Temple's bound for BeLiH₃⁹⁺ as a piece of the face-centred cubic lattice

Nuclei 1–5, of charges 1, 1, 4, 3, 1, are fixed at (0,1,0), (1,0,0), (2,1,0), (2,2,1) and (3,0,0), in units of 1.5/√2. An electron in ℝ³, at distances r₁, …, r₅ from them, has H = −½Δ − 1/r₁ − 1/r₂ − 4/r₃ − 3/r₄ − 1/r₅ in atomic units. We enclose its ground energy E from a trial function's mean ⟨H⟩ and variance σ².

Bounds are rounded outwards (lower ones down, upper ones up), and gaps come from the printed numbers. Each basis's ⟨H⟩ and Eckart's numerator are rounded up, and ρ and Eckart's denominator down.

The point group is C₁, and no two sites are equivalent. The distances, which the sums use unrounded, are
site | to 1 | to 2 | to 3 | to 4 | to 5 | others' charge/distance, summed | ⟨H⟩ in its 1s orbital
1 | 0 | 1.5 | 2.12 | 2.60 | 3.35 | 4.01 | −4.31
2 | 1.5 | 0 | 1.5 | 2.60 | 2.12 | 4.96 | −5.00
3 | 2.12 | 1.5 | 0 | 1.5 | 1.5 | 3.80 | −11.8
4 | 2.60 | 2.60 | 1.5 | 0 | 2.60 | 3.82 | −8.32
5 | 3.35 | 2.12 | 1.5 | 2.60 | 0 | 4.59 | −4.71

If ρ is at most the next level, then ⟨(H−E)(H−ρ)⟩ ≥ 0, so E ≥ ⟨H⟩ − σ²/(ρ − ⟨H⟩) once ⟨H⟩ < ρ. Birman–Schwinger with N Sturmian shells on each of the 5 sites and a bounded tail certifies these floors under the first three levels:
N | lowest | second | third | time
2 | −18.1 | −14.3 | −8.40 | 70 ms
4 | −13.7 | −9.95 | −6.40 | 0.1 s
6 | −12.5 | −8.92 | −5.94 | 0.4 s
8 | −12.2 | −8.63 | −5.86 | 2.0 s
9 | −12.06 | −8.558 | −5.839 | 4.2 s
So take ρ = −8.56.

As a first trial function u, add up
4e^(−2r₃²) + 10e^(−15r₃²).
With T = −½Δ and V = T − H, normalized u has ⟨T⟩ = 6.86, ⟨V⟩ = 18.30, ‖Tu‖² = 159.2, 2⟨Tu,Vu⟩ = 467.7 and ⟨V²⟩ = 514.5. So ⟨H⟩ is in [−11.44, −11.43] and σ² = ‖Hu‖² − ⟨H⟩² ≈ 159.2 − 467.7 + 514.5 − 130.7, from unrounded integrals, is at most 75.3, which gives E ≥ −11.44 − 75.3/2.87 ≥ −37.7.

Now give each site Gaussians with exponents 0.4×2.5ʲ, j = 0–31 for s, 1–10 for p, 1–6 for d and 2–4 for f; the interval integrals take 22 s. Temple uses the Ritz vector, and Lehmann's bound is Temple's maximized over the basis, which grows in j or in angular momentum, whichever gives the smaller σ². The split is the percentage of σ² within 0.03 of a site, from 0.03 to 0.3, and beyond 0.3 (uncertified).
basis | size | ⟨H⟩ | σ² ≤ | split | Temple | Lehmann | its gap/(−E)
s, j≤3 | 20 | −11.12 | 65.0 | 40/53/7 | −36.6 | −28.9 | 150%
s, j≤6 | 35 | −11.78 | 46.0 | 88/12/<1 | −26.1 | −21.3 | 81%
s, j≤10 | 55 | −11.80 | 9.19 | 99/<1/1 | −14.7 | −14.3 | 21%
s, j≤15 | 80 | −11.808 | 1.04 | 92/1/7 | −12.13 | −12.12 | 2.6%
s, j≤20 | 105 | −11.8081 | 0.179 | 54/4/42 | −11.864 | −11.860 | 0.44%
s, j≤25 | 130 | −11.8081 | 0.0919 | 11/8/81 | −11.837 | −11.833 | 0.21%
sp, j≤25 | 280 | −11.81723 | 0.0247 | 41/5/54 | −11.8249 | −11.8239 | 0.056%
spd, j≤25 | 430 | −11.81799 | 0.0126 | 79/3/18 | −11.8219 | −11.8217 | 0.031%
spd, j≤31 | 460 | −11.817991 | 0.00346 | 23/11/66 | −11.81906 | −11.81888 | 0.0075%
spdf, j≤31 | 565 | −11.818052 | 0.00159 | 43/10/47 | −11.81855 | −11.81850 | 0.0038%
In the last row Temple's bound is 0.00159/3.26 ≈ 0.00049 under ⟨H⟩, and beats the Sturmian floor −12.06.

Raising the top exponent from 3815 to 372529 divides σ² by 8.8 and lifts Temple's bound by 2.6, while the unrounded ⟨H⟩ moves by 9×10⁻⁵. A missing cusp costs variance in proportion to (charge × ψ)² at the site. The best ψ has |ψ| = 0.0014 at {1}, |ψ| = 0.017 at {2}, |ψ| = 4.5 at {3}, |ψ| = 0.11 at {4} and |ψ| = 0.015 at {5}, which, counting every site, predicts shares of <1%, <1%, 100%, <1% and <1%; within 0.03 of the sites, the row s, j≤10 has <1%, <1%, 100%, <1% and <1%. In the row s, j≤6, Lehmann's vector cuts Temple's error, measured from −11.818052, 1.5-fold although only 86% of it is the wanted state; 6% is the last row's second Ritz state, at −8.39.

Leaving out some of the 565 functions moves the two unrounded bounds as follows:
left out | ⟨H⟩ rises by | Lehmann falls by
j>10 | 9.0×10⁻⁵ | 2.3
exponents up to 1 | 0.0067 | 0.017
p | 0.0061 | 0.0085
d | 0.00068 | 0.0021
f | 6.1×10⁻⁵ | 0.00038
those on {1} | 1.0×10⁻⁶ | 3.4×10⁻⁶
those on {2} | 3.0×10⁻⁵ | 0.00015
those on {3} | 3.1 | 30
those on {4} | 0.0018 | 0.0014
those on {5} | 2.5×10⁻⁵ | 0.00012

The second level's floor from N = 2, −14.3, is under E itself and can't serve as ρ. With ρ = −9.95 from N = 4, Temple's last gap would be 0.00085 in place of 0.00049. Lehmann's method with two levels under ρ = −5.84 gives E ≥ −11.81829. Its floor for the second level, with the second Ritz value, puts that level in [−8.38735, −8.38685], which is [3.43070, 3.43144] above E. By Eckart's inequality, at most (⟨H⟩ − E)/(ρ − E) ≤ 0.00024/3.25 ≤ 7.4×10⁻⁵ of the last Ritz vector's squared norm lies outside the true state. Altogether −11.81829 ≤ E ≤ −11.818052.